Delsarte–Yudin bounds for 81 particles on the sphere S² with the double-Gaussian potential exp(−4r²) − 0.25 exp(−r²)

N = 81 classical particles lie on the unit sphere in ℝ³, and r is the chord between two. The energy E sums exp(−4r²) − 0.25 exp(−r²) over all 3240 pairs, and E₀ is its minimum. Particles may coincide.

Bounds are rounded outwards (lower ones down, upper ones up). Gaps and the slack on the trial come from the printed bounds.

Write exp(−4r²) − 0.25 exp(−r²) as f(t), with t = x·y = 1 − r²/2. The zonal polynomials of S² are P₁ = t, P₂ = (3t² − 1)/2, P₃ = (5t³ − 3t)/2, P₄ = (35t⁴ − 30t² + 3)/8, P₅ = (63t⁵ − 70t³ + 15t)/8, … By the addition theorem, each structure factor S_k = 1 + (2/81) Σ_pairs P_k(t) is a sum of squares. For h = Σ c_k P_k,
E = 3280.5 c₀ − 40.5 h(1) + Σ_pairs (f − h) + 40.5 Σ_(k≥1) c_k S_k,
so E₀ ≥ 3280.5 c₀ − 40.5 h(1) if h ≤ f and c₁, c₂, … ≥ 0. Numerically f = 0.00114 + 0.0652 P₁ + 0.150 P₂ + 0.177 P₃ + 0.148 P₄ + 0.0999 P₅ + 0.0577 P₆ + 0.0293 P₇ + 0.0133 P₈ + … No coefficient with 1 ≤ k ≤ 20 is below −10⁻⁵.

Linear programs find h, and interval arithmetic proves h ≤ f. The dual optimum (uncertified) gives a particle w partners at each contact point t, and its first negative S_k shows the least degree worth trying next.
degree | t (w) with w ≥ 0.01 | f(t) | lower bound | next S_k ≤ −0.002 (k ≤ 30) | seconds
1 | 0.538 (80) | −0.074 | −242 | S₂ = −4.3 | 0.03
2 | 0.57 (80) | −0.074 | −239 | S₃ = −30 | 0.04
3 | −0.472 (32.3), 0.628 (47.7) | −0.013, −0.068 | −149 | S₄ = −27 | 0.05
4 | −1 (8.9), −0.3 (40.9), 0.668 (30.2) | −0.005, −0.019, −0.058 | −104.1 | S₅ = −31 | 0.05
5 | −0.778 (22.2), −0.014 (35.5), 0.75 (22.3) | −0.007, −0.033, −0.016 | −67.7 | S₆ = −24 | 0.06
7 | −0.863 (13.9), −0.351 (26), 0.319 (26), 0.834 (14.1) | −0.006, −0.017, −0.06, 0.086 | −34.97 | S₈ = −20 | 0.03
9 | −0.908 (9.4), −0.547 (19), −0.019 (22.6), 0.51 (19.1), 0.875 (9.9) | −0.006, −0.011, −0.032, −0.074, 0.173 | −27.71 | S₁₀ = −17 | 0.05
12 | −1 (1.6), …, −0.143 (17.6), 0.288 (16.8), 0.659 (12.8), 0.903 (6.9) | −0.005, …, −0.025, −0.057, −0.061, 0.254 | −26.6432 | S₁₃ = −13 | 0.07
30 | −1 (0.11), …, 0.436 (9.8), 0.662 (5.3), 0.744 (5.5), 0.912 (5.8) | −0.005, …, −0.07, −0.06, −0.021, 0.285 | −26.61940 | – | 0.2

The best of 63 descents has, numerically, the point group C2, 41 kinds of site and the Delaunay coordinations 5 (×14), 6 (×65), 7 (×2), with t from −0.999 to 0.929. Its S_k start 3×10⁻⁹, 4×10⁻⁹, 2×10⁻⁹, 4×10⁻⁸, 1×10⁻⁷, 1.4×10⁻⁶, 7.3×10⁻⁶, 5.5×10⁻⁵. Its verified energy gives −26.61940 ≤ E₀ ≤ −26.61812. Random positions average 3.71, so the correlation energy (the amount that the upper bound saves) is 30.33. Relative to the correlation energy, the gap is 710% at degree 1, 700% at 2, 404% at 3, 255% at 4, 135% at 5, 28% at 7, 3.6% at 9, 0.083% at 12 and 0.0042% at 30.

A short certificate is exactly
h = 0.000565 + 0.06418 P₁ + 0.14888 P₂ + 0.17506 P₃ + 0.14576 P₄ + 0.09796 P₅ + 0.05547 P₆ + 0.02739 P₇ + 0.01114 P₈ + 0.00375 P₉,
with h ≤ f proved on 29 subintervals. It has h(1) = 0.730155 against f(1) = 0.75, so E₀ ≥ −27.72. Its slack on the trial is 1.10. From unrounded values, the S_k supply under 0.1% of that. The table shares out the rest, assigning the trial's pairs to the nearest local minimum of f − h.
t | P₁, P₂, P₃, P₄, P₅, P₆, P₇, P₈, P₉ | f | h | pairs | share of slack
−0.908 | −0.908, 0.737, −0.51, 0.257, −0.013, −0.193, 0.337, −0.404, 0.394 | −0.005504 | −0.005511 | 434 | 13.4%
−0.548 | −0.548, −0.05, 0.411, −0.357, 0.023, 0.274, −0.299, 0.067, 0.196 | −0.011303 | −0.011310 | 781 | 13.4%
−0.018 | −0.018, −0.5, 0.027, 0.374, −0.034, −0.31, 0.039, 0.27, −0.044 | −0.032347 | −0.032348 | 796 | 10.7%
0.51 | 0.51, −0.11, −0.433, −0.304, 0.067, 0.317, 0.242, −0.045, −0.259 | −0.073987 | −0.073989 | 757 | 25.1%
0.875 | 0.875, 0.648, 0.362, 0.068, −0.182, −0.349, −0.411, −0.369, −0.245 | 0.173179 | 0.173178 | 472 | 37.4%

The same h gives E₀ ≥ 0.0002825N² − 0.3650775N for every N.
N | lower | upper
79 | −27.08 | −26.05
80 | −27.40 | −26.33
81 | −27.72 | −26.61812
82 | −28.04 | −26.90
83 | −28.36 | −27.18